Is Seidl's plan optimal for three electrons with a softened Coulomb repulsion?

On a continuous line, the unit cells from x = 0 to 8 have constant densities ρ = A 0.1, B 0.1, C 0.15, D 0.25, E 0.4, F 0.65, G 0.55, H 0.8. Pairs at distance d repel with w = 1/√(d² + 12.25). V is the least mean repulsion of any plan, a joint distribution of the 3 positions with density ρ.

Bounds on V are rounded outwards (lower ones down, upper ones up), and percentages come from the printed numbers. Numbers after “at least” are rounded down, and those after “within” up, as is the constant κ.

With ∫xρ = 16.4 and ∫x²ρ = 100.50, the mean d² of a pair is at most (100.50 − 268.96/3) ≈ 10.8, which would need a fixed centre of mass. As w is falling and convex in d², V ≥ 0.624.

The running totals of ρ are 0.1, 0.2, 0.35, 0.6, 1, 1.65, 2.2, 3. Seidl's plan puts particles where they reach t, t + 1 and t + 2, for t uniform in (0, 1), moving linearly through
t | positions | repulsion, at the unrounded positions
0 | 0, 5, 6.64 | 0.556
0.1 | 1, 5.15, 6.82 | 0.589
0.2 | 2, 5.31, 7 | 0.629
0.35 | 3, 5.54, 7.19 | 0.673
0.6 | 4, 5.92, 7.5 | 0.713
0.65 | 4.13, 6, 7.56 | 0.717
1 | 5, 6.64, 8 | 0.742
Integrating over t gives V ≤ 0.6798515. The plan would be optimal if w were convex in d, but w is concave below d ≈ 2.47. The tangent at d = 4.46 stays under w down to 0, and using it on that stretch makes w convex and gives V ≥ 0.6562265. The two differ because neighbours come within 1.37.

A plan on cell centres becomes a continuous one, with the same distances, when all particles slide together across their cells. This one gives V ≤ 0.6793:
probability | cells | d | repulsion, rounded
0.1 | AFH | 5, 7, 2 | 0.16385 + 0.12778 + 0.24807 = 0.53970
0.05 | BFH | 4, 6, 2 | 0.18814 + 0.14396 + 0.24807 = 0.58017
0.05 | BGG | 5, 5, 0 | 0.16385 + 0.16385 + 0.28571 = 0.61341
0.15 | CGG | 4, 4, 0 | 0.18814 + 0.18814 + 0.28571 = 0.66199
0.1 | DFH | 2, 4, 2 | 0.24807 + 0.18814 + 0.24807 = 0.68428
0.15 | DGH | 3, 4, 1 | 0.21693 + 0.18814 + 0.27472 = 0.67979
0.4 | EFH | 1, 3, 2 | 0.27472 + 0.21693 + 0.24807 = 0.73972

For a lower bound, take any plan and round each coordinate up or down at random, independently and without bias, to a mesh of spacing h. That adds a variance of h²/6 on average, so if w″ ≤ κ the repulsion rises by at most κh²/6 for each pair, or κh²/2 in all. Here w″ peaks at d² = 18.375, and κ = 0.00473 suffices. Whatever the plan, each cell's weight goes equally to its ends, giving node occupations m. So for any potential u on the nodes, the rounded plan costs at least the mesh bound, Σmu + min(repulsion − Σu), minimized over all their configurations. For h = 1, with an optimal u rounded:
x = 0, 1, 2, 3, 4, 5, 6, 7, 8: m = 0.05, 0.1, 0.125, 0.2, 0.325, 0.525, 0.6, 0.675, 0.4; u = 0, 0.0384, 0.0825, 0.1356, 0.1955, 0.2353, 0.2398, 0.2197, 0.1642
Rounded down, Σmu is 0.5862 and the minimum is 0.08463, with particles at 1, 6 and 7.

Finer meshes, with upper bounds from sliding plans across cells of side h (the best of which stands for V in gap/V), give
h | nodes | mesh bound | κh²/2, rounded up | V ≥ | V ≤ | gap/V | time
1 | 9 | 0.6708 | 0.0024 | 0.6684 | 0.6793 | 1.6% | 0.01 s
1/2 | 17 | 0.67398 | 0.00060 | 0.67338 | 0.67604 | 0.39% | 0.01 s
1/4 | 33 | 0.67471 | 0.00015 | 0.67456 | 0.67524 | 0.10% | 0.01 s
1/8 | 65 | 0.674910 | 0.000037 | 0.674873 | 0.675036 | 0.024% | 0.04 s
1/16 | 129 | 0.674956 | 0.000010 | 0.674946 | 0.674990 | 0.0065% | 0.2 s
1/32 | 257 | 0.6749687 | 0.0000024 | 0.6749663 | 0.6749769 | 0.0016% | 2 s

In the finest mesh plan, particles can coincide, and the centre of mass has variance 0.25, against 0.54 in Seidl's. A particle's mean distance to its nearest neighbour, by its cell, is (uncertified)
cell | A | B | C | D | E | F | G | H
Seidl's plan | 4.58 | 3.73 | 2.92 | 2.23 | 1.77 | 1.64 | 1.54 | 1.56
mesh plan | 5.05 | 4.34 | 3.98 | 2.62 | 0.86 | 1.09 | 0.59 | 1.88

The best of these bounds are 0.6749663 ≤ V ≤ 0.6749769, so Seidl's plan is too high by at least 0.72%. Changing the range in w = 1/√(d² + s), and taking the better of the mesh h = 1/16 and the bounds from Seidl's plan:
s | V ≥ | V ≤ | Seidl's plan | which is
1 | 1.1787 | 1.1788 | 1.1788 | optimal, as the tangent at d = 1.28 leaves w unchanged at all its distances
4 | 0.937046 | 0.937164 | 0.937353 | too high by at least 0.020%
30.25 | 0.48128 | 0.48130 | 0.48499 | too high by at least 0.76%
110.25 | 0.273838 | 0.273842 | 0.274979 | too high by at least 0.41%